Certifying the spin gap of a Möbius ladder with 4 rungs in the Hubbard model

The eight sites have one orbital each, and the 12 bonds are 1–2–…–8, 1–5, 1–8, 2–6, 3–7 and 4–8. The Hamiltonian is H = −t Σ hᵢⱼ + U Σ nᵢ↑nᵢ↓, where hᵢⱼ = Σσ (c†ᵢσ cⱼσ + h.c.) hops along a bond. Here t = 1 and U = 4, so energies are in units of t.

For eight electrons in this finite lattice model, E(S) is the lowest energy with total spin S. Which spin lies lowest, and by how much?

Bounds are rounded outwards (lower ones down, upper ones up). Gaps and ratios come from the rounded numbers.

The one-electron levels are −3, −1 (twice), −0.414 (twice), 1 and 2.414 (twice), so eight free electrons leave an open shell, with two in the two orbitals at −0.414. The odd ring on sites 1, 2, 3, 4 and 5 puts the graph outside Lieb's theorem. The table has the first four of the five possible spins.

S | multiplets | free electrons | E(S) ≤ (numerical eigenvector)
0 | 1,764 | −10.83 | −5.278
1 | 2,352 | −10.83 | −5.124
2 | 720 | −8.83 | −4.260
3 | 63 | −5.41 | −2.561

The trial states suggest Δ = E(1) − E(0) ≈ 0.154, but a positive lower bound on Δ needs a lower bound on E(1) above −5.278. We minimize ⟨H⟩ over moments for which ⟨A†B⟩ is a positive semidefinite matrix, and verify the dual solution in interval arithmetic. The sector enters as ⟨A†Z⟩ = 0 for Z = Σnᵢ − 8 and the total Sᶻ − S and S⁺, which annihilate a multiplet's top state. Moments are averaged over the 16 permutations of the sites that preserve H. Rung 0 draws A and B from 1, cᵢσ, nᵢ, nᵢ↑nᵢ↓, cᵢ↑cᵢ↓ and the spins Sᵢ, and each later rung adds a family, all together with adjoints, spin-rotated images and i ↔ j.

rung | added | moments | seconds | E(0) ≥ | E(1) ≥ | Δ ≥ | Δ ≤
0 | – | 26 and 43 | 0.09 | −10.829 | −10.829 | −5.551 | 5.705
1 | nᵢ↓cᵢ↑ on the 8 sites | 34 and 59 | 0.1 | −6.740 | −6.286 | −1.008 | 1.616
2 | Sᶻᵢcⱼ↑ + S⁻ᵢcⱼ↓ on the 12 bonds | 73 and 141 | 0.2 | −5.852 | −5.697 | −0.419 | 0.728
3 | Sᶻᵢcₖ↑ + S⁻ᵢcₖ↓ on the 16 pairs i, k two bonds apart | 154 and 329 | 0.9 | −5.574 | −5.437 | −0.159 | 0.450
4 | c†c and cc on all 28 pairs (the D, Q and G conditions) | 220 and 489 | 2.6 | −5.559 | −5.380 | −0.102 | 0.435
5 | c†ⱼ↓cᵢ↑cᵢ↓ on the 12 bonds | 289 and 640 | 3.4 | −5.511 | −5.339 | −0.061 | 0.387
6 | nᵢcⱼ↑ on the 12 bonds | 381 and 833 | 4.8 | −5.505 | −5.331 | −0.053 | 0.381

No rung proves Δ > 0: the last leaves 0.207 between the bounds on E(1), which is 1.3 times the expected gap. Here the sectors are small enough for verified Cholesky factorizations of H − E. With the numerical eigenvectors they give −5.2783 ≤ E(0) ≤ −5.2782 and −5.1246 ≤ E(1) ≤ −5.1245, so 0.1536 ≤ Δ ≤ 0.1538. They also give E(S) ≥ −4.2604 for every remaining spin, so the ground state is a singlet. The differences of each rung's two lower bounds, 0.454, 0.155, 0.137, 0.179, 0.172 and 0.174 from rung 1 on, are only estimates. At rung 6, a rotation-invariant mixture with only ⟨S²⟩ ≥ 2 has 381 moments and gives E(1) ≥ −5.396, a loss of 0.065. Keeping Sᶻ = 1 but dropping the condition on S⁺ gives −5.336, a loss of 0.005.

Some uncertified moments at rung 6, beside the symmetry-averaged trial states', are:

moment | S = 0, optimum | S = 0, trial | S = 1, optimum | S = 1, trial
⟨Sᶻ₁⟩ | 0.000 | 0.000 | 0.125 | 0.125
⟨h₁₂⟩ | 0.710 | 0.685 | 0.703 | 0.723
⟨h₁₅⟩ | 0.739 | 0.730 | 0.760 | 0.730
electrons per orbital at −3.000 | 1.892 | 1.880 | 1.895 | 1.889
electrons per orbital at −1.000 | 1.597 | 1.550 | 1.620 | 1.607
electrons per orbital at −0.414 | 1.104 | 1.108 | 1.080 | 1.116
electrons per orbital at 1.000 | 0.392 | 0.479 | 0.384 | 0.357

For other values of U the first rungs give these lower bounds on Δ.

U | E(0) ≤ | E(1) ≤ | difference | rung 1 | rung 2 | rung 3 | rung 4 | rung 5 | rung 6
−8 | −35.427 | −30.402 | 5.025 | 3.344 | 3.534 | 3.842 | 4.223 | 4.340 | 4.456
−2 | −15.698 | −14.936 | 0.762 | 0.339 | 0.415 | 0.551 | 0.673 | 0.699 | 0.711
1 | −8.960 | −9.048 | −0.088 | −0.239 | −0.174 | −0.129 | −0.105 | −0.100 | −0.098
2 | −7.357 | −7.476 | −0.119 | −0.635 | −0.390 | −0.254 | −0.199 | −0.179 | −0.173
8 | −3.250 | −2.966 | 0.284 | −0.950 | −0.246 | −0.006 | 0.020 | 0.031 | 0.039
16 | −1.777 | −1.573 | 0.204 | −0.559 | −0.084 | 0.055 | 0.069 | 0.072 | 0.074